# A lower bound from local energies: one C–C π bond and two C–H σ bonds of the molecule C=C1CN1CC

The molecule C₅H₉N (SMILES C=C1CN1CC, with its heavy atoms numbered from the left). Bond lengths in Å: C1–C2 1.31; C1–H7, C1–H8 1.08. We keep 6 electrons in 6 atom-centred combinations of RHF/6-31G orbitals, and freeze the other 40. They are 1 = sp(C1→H7), 2 = s(H7), 3 = sp(C1→H8), 4 = s(H8), 5 = p(C1), 6 = p(C2). Only the Coulomb integrals (pp|qq) and the larger exchange integrals (pq|pq) are kept, and the mean field of the others is included in h. Off-diagonal elements of h that are smaller than 30 millihartree are dropped.

H = Σ h_pq E_pq + ½ Σ (pq|rs) (E_pq E_rs − δ_qr E_ps), where E_pq = a†_p↑ a_q↑ + a†_p↓ a_q↓. It is defined by these rounded integrals, in units of 10 millihartree, with h_pq = h_qp and (pq|rs) = (qp|rs) = (rs|pq). Any others are zero.
h11 = −290, h22 = −209, h33 = −290, h44 = −209, h55 = −263, h66 = −180, h12 = −42, h13 = −8, h24 = −8, h34 = −42, h56 = −17
(11|11) = 81, (11|22) = 50, (11|33) = 65, (11|44) = 37, (11|55) = 60, (11|66) = 32, (22|22) = 82, (22|33) = 37, (22|44) = 25, (22|55) = 37, (22|66) = 23, (33|33) = 81, (33|44) = 50, (33|55) = 60, (33|66) = 32, (44|44) = 82, (44|55) = 37, (44|66) = 23, (55|55) = 59, (55|66) = 33, (66|66) = 63
(13|13) = 7, (15|15) = 7, (35|35) = 7

Proved bounds are rounded outwards, and the gaps between them come from the printed numbers. Means, estimates and other approximate numbers below are rounded one at a time, so a list of them can miss its exact total in the last digit, and one that shows as zero may just be small. The bounds and gains that are used to compare choices come from unrounded coefficients, so a proof with rounded ones can differ from them. Choices that are combined are tuned again together, so their gains do not simply add.

The aim is to bound the lowest energy E with three up and three down electrons from below, using only a guess at the sizes of the ground state's amplitudes.

## A trial state

For an upper bound use a Gutzwiller state ψ. Start from the determinant with these molecular orbitals, given as unnormalized combinations of orbitals 1 to 6:
two electrons in each of (50, 43, 0, 0, 0, 0), (0, 0, 50, 43, 0, 0) and (0, 0, 0, 0, 10, 9)
Expand it in occupations of the original orbitals, and multiply each term by g_p for every doubly occupied p, with g = (0.85, 0.85, 0.85, 0.85, 0.65, 0.65).
Let z1 be the number of electrons in orbital 1 minus one, m1 its up electrons minus its down electrons, and so on. Summing exactly over the determinants of ψ gives, after rounding,
⟨z⟩ ≈ (0.13, −0.13, 0.13, −0.13, 0.06, −0.06)
⟨z²⟩ ≈ (0.43, 0.43, 0.43, 0.43, 0.30, 0.30)
The off-diagonal elements of h contribute −195.57 to its energy and the rest of H −819.23, both rounded up, so E ≤ −1014.80.

## One square for each pair of determinants

Choose any positive number u_I for each determinant I. If H connects I and J by the element t, take the vector v = u_J |I⟩ ± u_I |J⟩, with the sign of t. The nonnegative operator |t| v v†/(u_I u_J) has that same element, and has |t| u_J/u_I and |t| u_I/u_J on its diagonal. Subtracting one of these for every such pair leaves a diagonal operator, with the values
e_I = H_II − Σ_J |H_IJ| u_J/u_I, summed over J ≠ I.
So E is at least the lowest of these local energies, which is Barta's inequality. The off-diagonal elements of H are the h_pq, for an electron that moves between p and q, and the exchange integrals (pq|pq), for two opposite spins that change places or a pair that moves. Measure the local energies from −861, the lowest H_II, and write a determinant by what each orbital holds.

Taking every u = 1 gives Gershgorin's bound.

The lowest local energies are those of these determinants, and of any with the same sum:
|↑↓↑↓↑↓⟩: 0 − 4·42 − 2·17 = −202
|↑↓↓↑↑↓⟩: 14 − 4·42 − 2·17 − 4·8 − 2·7 = −234
|↑↓↓↑20⟩: 34 − 4·42 − 2·17 − 4·8 − 7 = −207
So E ≥ −861 − 234 = −1095. The mean local energy, weighted by u², is about −83.46.
That mean is the energy of u itself when the signs are ignored, so no choice of u can give a bound above it.

## Improving the guess

Raising u for a determinant raises its own local energy and lowers its neighbours'. So u should grow where the local energy is lowest. Take u to be a product of factors g^f, like a Jastrow factor, where each f is a simple function of the occupations. These are the families to try:
- each orbital's charge: z1, z2, z3, z4, z5, z6
- Gutzwiller factors: z1², z2², z3², z4², z5², z6²
- spins across the strong hops: m1 m2, m3 m4, m5 m6
- charges across the strong hops: z1 z2, z3 z4, z5 z6
- both ends of a strong hop charged: z1² z2², z3² z4², z5² z6²
- other pairs of charges: z1 z3, z1 z4, z1 z5, z2 z3, z2 z5, z3 z5
- other coupled spins: m1 m3, m1 m5, m2 m4, m3 m5
A family is promising if it accounts for much of the variation in the local energy. So each round shows the share of its variance, weighted by u², that a least-squares fit gains from the family. But the bound depends only on the lowest local energies, so a family helps only if it tells those determinants from their neighbours. The last column is the lowest local energy with that family added, when all the g are tuned to make it highest (computed, not proved). We take the best by that column, for up to four rounds. After each choice we tune the g with a preference for values near 1, round them, and then adjust them in steps of 0.01 to raise the bound. That preference, as well as the rounding, can leave the bound below the value in the table.

## Round 1

| family | share of the variance | lowest local energy |
| --- | --- | --- |
| each orbital's charge | 6% | −234.0 |
| Gutzwiller factors | 19% | −202.9 |
| spins across the strong hops | 37% | −195.9 |
| charges across the strong hops | 34% | −210.8 |
| both ends of a strong hop charged | 3% | −207.2 |
| other pairs of charges | 25% | −224.0 |
| other coupled spins | 3% | −218.0 |

Take spins across the strong hops. Tuning, rounding and adjusting the g gives
u = 0.89^(m1 m2) · 0.88^(m3 m4) · 0.83^(m5 m6)

The lowest local energies are those of these determinants, and of any with the same sum, where the ratios are shown rounded:
|↑↓↓↑↓↑⟩: 14 − 84·0.8900 − 84·0.8800 − 34·0.8300 − 32·0.7832 − 7·0.6134 − 7·0.5457 ≈ −196.08
|↑↓↓↑↑↓⟩: 14 − 84·0.8900 − 84·0.8800 − 34·0.8300 − 32·0.7832 − 7·0.6134 − 7·0.5335 ≈ −195.99
|0220↑↓⟩: 61 − 84·1.14 − 84·1.12 − 39·1.00 − 34·0.83 ≈ −196.06
So E ≥ −861 − 196.08 = −1057.08. The mean local energy, weighted by u², is about −92.96.

## Round 2

| family | share of the variance | lowest local energy |
| --- | --- | --- |
| each orbital's charge | 6% | −192.9 |
| Gutzwiller factors | 7% | −184.1 |
| charges across the strong hops | 44% | −176.2 |
| both ends of a strong hop charged | 1% | −177.5 |
| other pairs of charges | 22% | −182.9 |
| other coupled spins | 2% | −191.0 |

Take charges across the strong hops. Tuning, rounding and adjusting the g gives
u = 0.58^(m1 m2) · 0.58^(m3 m4) · 0.5^(m5 m6) · 0.65^(z1 z2) · 0.65^(z3 z4) · 0.72^(z5 z6)

The lowest local energies are those of these determinants, and of any with the same sum, where the ratios are shown rounded:
|20↑↓↑↓⟩: 22 − 84·1.1207 − 84·0.8923 − 34·0.6944 − 16·0.3770 ≈ −176.73
|↑↓↓↑20⟩: 34 − 168·0.8923 − 34·1.4400 − 32·0.3364 − 7·0.1132 ≈ −176.42
|20↑↓02⟩: 51 − 84·1.121 − 84·0.892 − 34·1.440 − 16·0.377 − 7·0.219 ≈ −174.62
So E ≥ −861 − 176.74 = −1037.74. The mean local energy, weighted by u², is about −139.39.

## Round 3

| family | share of the variance | lowest local energy |
| --- | --- | --- |
| each orbital's charge | 18% | −171.7 |
| Gutzwiller factors | 8% | −174.4 |
| both ends of a strong hop charged | 1% | −176.1 |
| other pairs of charges | 9% | −174.8 |
| other coupled spins | 2% | −173.8 |

Take each orbital's charge. Tuning, rounding and adjusting the g gives
u = 0.58^(m1 m2) · 0.58^(m3 m4) · 0.49^(m5 m6) · 0.66^(z1 z2) · 0.66^(z3 z4) · 0.69^(z5 z6) · 1.02^(z1) · 0.94^(z2) · 1.02^(z3) · 0.94^(z4) · 1.1^(z5)

The lowest local energies are those of these determinants, and of any with the same sum, where the ratios are shown rounded:
|↑↓↑↓↑↓⟩: 0 − 84·0.95358 − 84·0.80986 − 17·0.78116 − 17·0.64559 ≈ −172.38
|↑↑↑↓↓↓⟩: 14 − 7·12.38089 − 42·0.95358 − 42·0.80986 − 16·1.00000 − 7·1.40108 ≈ −172.54
|↑↑↓↓↑↓⟩: 14 − 32·2.9727 − 7·8.8367 − 17·0.7812 − 17·0.6456 − 7·0.7137 ≈ −172.23
So E ≥ −861 − 172.54 = −1033.54. The mean local energy, weighted by u², is about −141.64.

## Round 4

| family | share of the variance | lowest local energy |
| --- | --- | --- |
| Gutzwiller factors | 10% | −169.5 |
| both ends of a strong hop charged | 1% | −171.1 |
| other pairs of charges | 11% | −163.9 |
| other coupled spins | 2% | −169.7 |

Take other pairs of charges. Tuning, rounding and adjusting the g gives
u = 0.57^(m1 m2) · 0.58^(m3 m4) · 0.51^(m5 m6) · 0.69^(z1 z2) · 0.7^(z3 z4) · 0.73^(z5 z6) · 1.03^(z1) · 0.89^(z2) · 1.03^(z3) · 0.89^(z4) · 1.16^(z5) · 1.04^(z6) · 1.33^(z1 z3) · 1.21^(z1 z4) · 0.94^(z1 z5) · 1.21^(z2 z3) · 0.93^(z3 z5)

The lowest local energies are those of these determinants, and of any with the same sum, where the ratios are shown rounded:
|↑↓↑↓↑↓⟩: 0 − 42·0.9589 − 42·0.9560 − 42·0.7160 − 42·0.7138 − 17·0.7792 − 17·0.6264 ≈ −164.37
|↑↑↑↓↓↓⟩: 14 − 7·11.8334 − 42·0.9589 − 42·0.7160 − 16·1.0175 − 7·1.2933 ≈ −164.51
|20↑↓↑↓⟩: 22 − 84·1.0460 − 42·0.8711 − 42·0.7881 − 17·0.7325 − 17·0.6663 − 16·0.3307 ≈ −164.62
So E ≥ −861 − 164.63 = −1025.63. The mean local energy, weighted by u², is about −140.56.

## Where the slack is

The bound is about 10.83 below the upper bound. In ψ the squares account for 6.47 of that, and local energies above the lowest for 4.35. Rounding accounts for the remaining 0.01. A perfect u would give about −1018.40 (computed, not proved), which is the lowest energy if every off-diagonal element of H is made negative. The rest of the way to E is the price of ignoring the signs, which can't all be favourable around every loop of moves.

## Result

So −1025.63 ≤ E ≤ −1014.80 is proved for this Hamiltonian. The window is 10.83 wide (about 108 millihartree). Diagonalizing in floating point gives E ≈ −1015.63, which isn't part of the proof.